Stretching zero-point energy of FHgCl

Consider the 2 bonds of FHgCl, leaving out all other motion: 1 is Hg–F (1.951 Å, a = 1.75 Å⁻¹); 2 is Hg–Cl (2.261 Å, a = 1.49 Å⁻¹). With Δrᵢ a bond's extension and aᵢ its Morse parameter, let xᵢ = aᵢΔrᵢ ∈ ℝ, pᵢ = −i∂/∂xᵢ and yᵢ = 1 − exp(−xᵢ). Wilson's kinetic matrix and B3LYP/def2-TZVPP force constants, rounded and without couplings under 0.4%, give symmetric matrices g and f. In cm⁻¹, H = p·gp + y·fy, with

p·gp = 2.97p₁² + 1.26p₂² − 0.44p₁p₂,
y·fy = 28700y₁² + 28800y₂² − 1100y₁y₂.

Bound its lowest eigenvalue E. All claims are about this model, not about experiment.

Bounds, including any figure marked "at least" or "at most", are rounded outwards (lower ones down, upper ones up); within lower bounds, ε and d·η/2 are rounded up, and the bonds' energies down, while the full N is shrunk slightly. The percentages below come from the printed numbers.

Uncoupled, each bond would be a Morse oscillator with energy √(gᵢᵢfᵢᵢ) − gᵢᵢ/4, in all 291.2147 + 190.1791 = 481.3938. Since |2gᵢⱼpᵢpⱼ| ≤ ε(gᵢᵢpᵢ² + gⱼⱼpⱼ²) for ε = |gᵢⱼ|/√(gᵢᵢgⱼⱼ), and likewise for f, paying for the cross terms leaves the shares (0.886, 0.886) of the gᵢᵢ and (0.98, 0.98) of the fᵢᵢ. So E ≥ 271.39 + 177.22 = 448.61, and with one quantum in bond 2 the next level is at least 801.39.

Completing a square with any vector field F(x) gives p·gp ≥ div F − F·g⁻¹F. Take F = N(y − η) for a matrix N with diagonal d, so that div F = Σdᵢ(1 − yᵢ), and put η = f⁻¹d/2. What remains is a quadratic form, and

E ≥ tr N − d·η/2 whenever f − Nᵀg⁻¹N ⪰ 0.

For N = diag(275.9, 174.6) that matrix has the pivots 2730, 13.0, and E ≥ 450.5 − 0.95. The choice N = √(gf) makes the matrix vanish. Its trace is half the sum of the harmonic frequencies 375.7, 588.1, which before their rounding is at least 481.93294. It has d = (291.75, 190.18) and η = (0.00515, 0.00340), whose unrounded values give d·η/2 ≤ 1.07428. A rounded version that passes the test exactly is N = [291.74, −16.54; −14.54, 190.18], which gives 480.845.

From above, take the product of exp(−bᵢ(1 − mᵢ)xᵢ + bᵢyᵢ), with b = (98.3, 151.2) and means ⟨y⟩ = m = (0.00515, 0.00341). Its energy is 240.155 (kinetic) + 240.143 (variances) + 1.077 (m·fm). Ritz's method multiplies it by polynomials in y. Each distance below is to the best opposite bound, 480.859367 or 480.859368, relative to the anharmonic correction 1.07428.

method | bound | distance | time
N diagonal | ≥ 449.55 | 2910% | 20 ms
N full (4 entries) | ≥ 480.85866 | 0.066% | 1 ms
degree 0 (1 function) | ≤ 481.38 | 48% | 10 ms
degree 2 (6 functions) | ≤ 480.8615 | 0.20% | 10 ms
degree 4 (15 functions) | ≤ 480.859376 | 0.00084% | 10 ms
degree 6 (28 functions) | ≤ 480.859368 | 9.3×10⁻⁵% | 10 ms

Temple's inequality, with the variance 4.667×10⁻⁵ at degree 6 and the next level's bound 801.39, gives E ≥ 480.859367. That beats the full N. So 480.859367 ≤ E ≤ 480.859368 for FHgCl, and the uncoupled value is too high by at least 0.53.

Relative to the diagonal, bonds 1 and 2 are coupled by −0.114 in g and −0.019 in f, and their y's have correlation −0.046 in the Ritz state. Ignoring it costs at most 32 from below (N diagonal) and at most 0.53 from above (a product).

Gaps and ratios use the printed bounds unless stated. Intermediate decimals and uncertified values are each rounded from full precision. The final lower bound is from Temple's inequality. The rounded N that is printed proves less.